A one-dimensional cluster ABC with contact forces

The real line holds one particle A of mass 2, one particle B of mass 4 and one particle C of mass 1. H = Σpᵢ²/2mᵢ + Σgᵢⱼδ(xᵢ − xⱼ) over three pairs (ħ = 1), where g(AB) = −1, g(AC) = −2 and g(BC) = 1. Is ABC stable, and where is the bottom E of its spectrum?

Decimal bounds, including those on the margin of stability, are rounded outwards (lower ones down, upper ones up). Percentages come from the printed bounds.

A pair of reduced mass μ has the cusp exp(−κ|x|), with κ = −μg: κ(AB) = 1 × 4/3 = 4/3, κ(AC) = 2 × 2/3 = 4/3 and κ(BC) = −1 × 4/5 = −4/5. So AB is bound at −½ × 4/3 × 1 = −2/3 and AC is bound at −½ × 4/3 × 2 = −4/3.

Hall–Post: the internal kinetic energy is the sum of the pairs' relative ones with weights (mᵢ + mⱼ)/7, and each weight divides that pair's energy. Dropping the BC repulsion leaves E ≥ −(2/3)/(6/7) − (4/3)/(3/7) = −35/9 ≥ −3.8889.

Barta: E is at least the least Hψ/ψ of any positive ψ. The product ψ of the three cusps cancels every δ, and decays in each gap at the rate a = Σκ of the pairs spanning it. With vᵢ = −∂ᵢ ln ψ/mᵢ, the three orderings up to reflection have
ordering | a | v | Hψ/ψ = −Σ½mv² | probability
ABC | 8/3, 8/15 | −4/3, 8/15, 8/15 | −16/9 − 128/225 − 32/225 = −112/45 | 1/7
ACB | 8/3, 8/15 | −4/3, 32/15, 2/15 | −16/9 − 512/225 − 8/225 = −184/45 | 1/7
BAC | 8/15, 8/15 | −2/15, 0, 8/15 | −8/225 − 32/225 = −8/45 | 5/7
The least value, in ACB, proves E ≥ −184/45 ≥ −4.0889. The probabilities go as 1/Πa, and averaging gives E ≤ −16/15 ≤ −1.0666.

The v need not be a gradient. Squaring ∂ᵢ + mᵢvᵢ proves E ≥ −max Σ½mv² whenever the separation speeds of two neighbours, before and after their exchange, add up to at least −2g: 2 for AB, 4 for AC and −2 for BC. The optimum rounds to this, with v reversed and negated in mirror images.
ordering | v | Σ½mv²
ABC | −1.09, 0.53, 0.04 | 1.7507
ACB | −0.77, 1.52, 0.01 | 1.7483
BAC | −0.41, −0.03, 1.68 | 1.7483
In ACB, for instance, AC has 2.29 + 1.71 = 4 with CAB and CB has −1.51 − 0.49 = −2 with ABC. Hence E ≥ −1.7507.

For an upper bound, let the rate in a gap depend freely on the two groups that it separates: a = 2.2 for A–BC, 0.82 for B–AC and 1.1 for C–AB.
ordering | probability | v | Σ½mv² | contacts Σga
ABC | 0.1990 | −1.1, 0.275, 1.1 | 1.966 | −2.2 + 1.1 = −1.1
ACB | 0.2670 | −1.1, 1.38, 0.205 | 2.246 | −4.4 + 0.82 = −3.58
BAC | 0.5340 | −0.205, −0.14, 1.1 | 0.7087 | −0.82 − 2.2 = −3.02
The unrounded entries give E ≤ −1.4179, and sums of 3, 8 and 24 such functions give −1.4588, −1.4954 and −1.5006 (0.65 s).

Against E ≤ −1.5006, relative gaps are 159% for Hall–Post, 172% for Barta and 17% for the unrounded v, whose bound is −1.7490 (8 ms). Dropping the BC repulsion lowers that to −2.113. Uncertified, the optimum's multipliers (and the trial state) give probability 0.352 (0.483) to BAC, 0.384 (0.302) to ACB and 0.264 (0.215) to ABC, while ⟨δ⟩ is 1.15 (0.94) for AB, 1.19 (1.21) for AC and 0.02 (0.36) for BC.

Thresholds are −4/3 for B + AC, −2/3 for C + AB and 0 for A + BC. So ABC is stable, by at least 0.1672 and at most 0.4157, against B + AC.